Is ClBeBr linear or bent?

Let ρ be the departure of the Cl–Be–Br angle of ClBeBr from 180°, in radians, and model the bend as motion in a whole plane with radius ρ. In cm⁻¹,

H = −2.17∇² + V, V = 5381ρ² + 903ρ⁴.

V was fitted to CCSD(T)/def2-TZVPP energies along a relaxed scan to ρ = 0.8 (rms error 0.5 cm⁻¹), and K = 2.17 comes from the mass-weighted length of that path's inner part; the rounded numbers define H. Its levels E(n, ℓ) have n radial nodes and angular momentum ℓ. Bound γ = 1 − 4[E(0,1) − E(0,0)]/[E(1,0) − E(0,0)], which is −1 for a harmonic linear molecule and +1 for a rigidly bent one. All claims are about this model, not about experiment.

Bounds, including derived ones, are rounded outwards (lower ones down, upper ones up). Slacks come from the printed numbers.

V is lowest at 180°, with harmonic quantum 2√(2.17·5381) = 216.1. Put t = ρ². The uncertainty relation in sector ℓ is ⟨−∇²⟩⟨t⟩ ≥ (ℓ + 1)², so a line under V(t) gives a bound. V exceeds its tangent at t = b by 903(t − b)². For ℓ = 0, b = 0.02 gives −0.361 + 2√(2.17·5417.12), so E(0,0) ≥ 216.48. For ℓ = 1, b = 0.04 gives −1.445 + 4√(2.17·5453.24), so E(0,1) ≥ 433.68. For ℓ = 2, b = 0.06 gives −3.25 + 6√(2.17·5489.36), so E(0,2) ≥ 651.5.

From above, the radial function ρ^p exp(−kt) has ⟨tʲ⟩ = (p + 1)…(p + j)/(2k)ʲ and kinetic energy 2Kk(1 + ℓ²/p), or 2Kk at ℓ = 0. For ℓ = 0, p = 0 and k = 25.1 give kinetic energy 108.93400 and ⟨V⟩ = 107.19124 + 0.71666, so E(0,0) ≤ 216.8419. For ℓ = 1, p = 1 and k = 25.1 give kinetic energy 217.86800 and ⟨V⟩ = 214.38247 + 2.14997, so E(0,1) ≤ 434.4005. For ℓ = 2, p = 2 and k = 25.2 give kinetic energy 328.10400 and ⟨V⟩ = 320.29762 + 4.26587, so E(0,2) ≤ 652.6675.

Barta's bound, the least local energy Hψ/ψ of a nodeless radial function, can follow the shape of V. The function exp(−26.7295t)(1 + 1.25t)^1.4 has local energy

(216.822 + 544.924t + 229.156t² + 975.365t³ + 1410.94t⁴)/(1 + 1.25t)²,

which dips to 216.8221 at t = 0 and 216.8221 at t = 0.051. The table gives its minimum, checked by Sturm's theorem, and each bound's slack, which is its distance to the opposite bound in the last row of the final table, relative to the zero-point energy 216.8.

ℓ | Barta's function | bound | slack | slack of the tangent | slack from above
0 | exp(−26.7295t)(1 + 1.25t)^1.4 | 216.822 | 0.0088% | 0.17% | 0.00038%
1 | ρ exp(−28.199t)(1 + 0.662t)^4.8 | 434.371 | 0.012% | 0.33% | 0.0012%
2 | ρ² exp(−29.4877t)(1 + 0.481t)^9.2 | 652.627 | 0.017% | 0.54% | 0.0018%

E(1,0) has a node, so Barta's bound does not reach it. Write V = −8.496327 + 5556.182ρ² + 903(ρ² − 0.097)², and replace the square of R = ρ² − 0.097 by RPR ≤ R², where P projects on N states of the oscillator in front, as Bazley and Fox do. That lowers every level and leaves a finite matrix. With Ritz values from above, in N + 1 states:

N | E(0,0) | E(0,1) | E(0,2) | E(1,0) | γ | time
1 | [216.49, 216.85] | [433.69, 434.40] | [651.6, 652.7] | [650.6, 653.4] | [−1.010, −0.985] | 10 ms
2 | [216.84105, 216.84109] | [434.39791, 434.39795] | [652.66366, 652.66369] | [651.9, 653.4] | [−1.0003, −0.9933] | 10 ms
3 | [216.84108, 216.84109] | [434.39794, 434.39795] | [652.66366, 652.66369] | [653.37598, 653.37603] | [−0.993489, −0.993488] | 10 ms

So in this model ClBeBr is close to the linear limit. E(1,0) − E(0,2), which is zero for an oscillator, lies in [0.71229, 0.71237]; first order in 903ρ⁴ gives 2·903·2.17/5381 = 0.728.

Gaps and ratios use the printed bounds unless stated. Intermediate decimals and uncertified values are each rounded from full precision. The verdict uses the row N = 3.